Seven impenetrable particles of unequal masses

Point particles of masses 2, 1, 6, 1, 6, 6 and 6 keep that order in a hard box of length 1. H = −Σ(1/mᵢ)∂ᵢ², and ψ vanishes at every contact, so this is a billiard in a 7-simplex. Bound its ground energy E, in units of π².

Bounds are rounded outwards (lower ones down, upper ones up). Percentages come from the printed bounds.

Equal masses m are free fermions with E = 140/m, and adding mass lowers E, so 70/3 ≤ E ≤ 140.

Let s₀, …, s₇ be the gaps. Their product φ is positive, and its local energy Hφ/φ, whose minimum is a lower bound (Barta), is 1/(s₀s₁) + 2/(s₁s₂) + 1/(3s₂s₃) + 2/(s₃s₄) + 1/(3s₄s₅) + 1/(3s₅s₆) + 1/(3s₆s₇). Apply AM–GM with the weights (6, 7, 2, 8, 2, 3, 4)/32. The resulting monomial is least at s = (6, 13, 9, 10, 10, 5, 7, 4)/64, so π²E ≥ 8×32³/(4⁴·5⁵·6⁶·7¹⁴·8⁸·9⁹·10²⁰·12¹⁰·13¹³·18³·24⁴)^(1/32), or E ≥ 33.49.

Dropping the kinetic energy of every (k + 1)-th particle turns it into a wall that may stand anywhere. A block between walls costs e/length², and by Hölder the blocks together cost at least (Σ∛e)³. Unequal blocks are triangles and tetrahedra, certified by finite elements. Their e and all cube roots are rounded down.

k | frozen particles | blocks' masses and e | cost
1 | 1, 3, 5, 7 | (1) 1; (1) 1; (6) 1/6 | (1 + 1 + 0.550)³ ≥ 16.58
1 | 2, 4, 6 | (2) 1/2; (6) 1/6; (6) 1/6; (6) 1/6 | (0.793 + 0.550 + 0.550 + 0.550)³ ≥ 14.58
2 | 1, 4, 7 | (1, 6) 2.475; (6, 6) 5/6 | (1.352 + 0.941)³ ≥ 12.05
2 | 2, 5 | (2) 1/2; (6, 1) 2.475; (6, 6) 5/6 | (0.793 + 1.352 + 0.941)³ ≥ 29.38
2 | 3, 6 | (2, 1) 3.643; (1, 6) 2.475; (6) 1/6 | (1.538 + 1.352 + 0.550)³ ≥ 40.70
3 | 1, 5 | (1, 6, 1) 9.806; (6, 6) 5/6 | (2.140 + 0.941)³ ≥ 29.24
3 | 2, 6 | (2) 1/2; (6, 1, 6) 4.941; (6) 1/6 | (0.793 + 1.703 + 0.550)³ ≥ 28.26
3 | 3, 7 | (2, 1) 3.643; (1, 6, 6) 5.220 | (1.538 + 1.734)³ ≥ 35.02
3 | 4 | (2, 1, 6) 6.729; (6, 6, 6) 7/3 | (1.887 + 1.326)³ ≥ 33.16

Each particle moves in k of its k + 1 rows, so E ≥ 16.58 + 14.58 ≥ 31.16, E ≥ (12.05 + 29.38 + 40.70)/2 ≥ 41.06 and E ≥ (29.24 + 28.26 + 35.02 + 33.16)/3 ≥ 41.89. From above, try Πsᵃ, with a power a for each gap.

gap | adjacent Σ1/m | a | Σ(1/m)/(2a − 1) | mean s
s₀ | 1/2 | 5/4 | 1/3 | 3.5/32 = 0.109
s₁ | 1/2 + 1 = 3/2 | 2 | 1/2 | 5/32 = 0.156
s₂ | 1 + 1/6 = 7/6 | 7/4 | 7/15 | 4.5/32 = 0.141
s₃ | 1/6 + 1 = 7/6 | 7/4 | 7/15 | 4.5/32 = 0.141
s₄ | 1 + 1/6 = 7/6 | 7/4 | 7/15 | 4.5/32 = 0.141
s₅ | 1/6 + 1/6 = 1/3 | 5/4 | 2/9 | 3.5/32 = 0.109
s₆ | 1/6 + 1/6 = 1/3 | 5/4 | 2/9 | 3.5/32 = 0.109
s₇ | 1/6 | 1 | 1/6 | 3/32 = 0.094

With Σ(2a + 1) = 32 and the fourth column's sum, Dirichlet's integral gives π²E ≤ 31×30×(128/45)/4. A polynomial factor improves on it:

degree | terms | E ≤ | excess over 41.89 | time
0 | 1 | 67.01 | 60% | 6 ms
1 | 8 | 65.14 | 56% | 6 ms
2 | 36 | 60.21 | 44% | 8 ms
3 | 120 | 58.38 | 39% | 30 ms

So 41.89 ≤ E ≤ 58.38, where the lower bound is that of k = 3. The last trial state has the mean gaps (0.113, 0.164, 0.149, 0.148, 0.147, 0.099, 0.099, 0.081).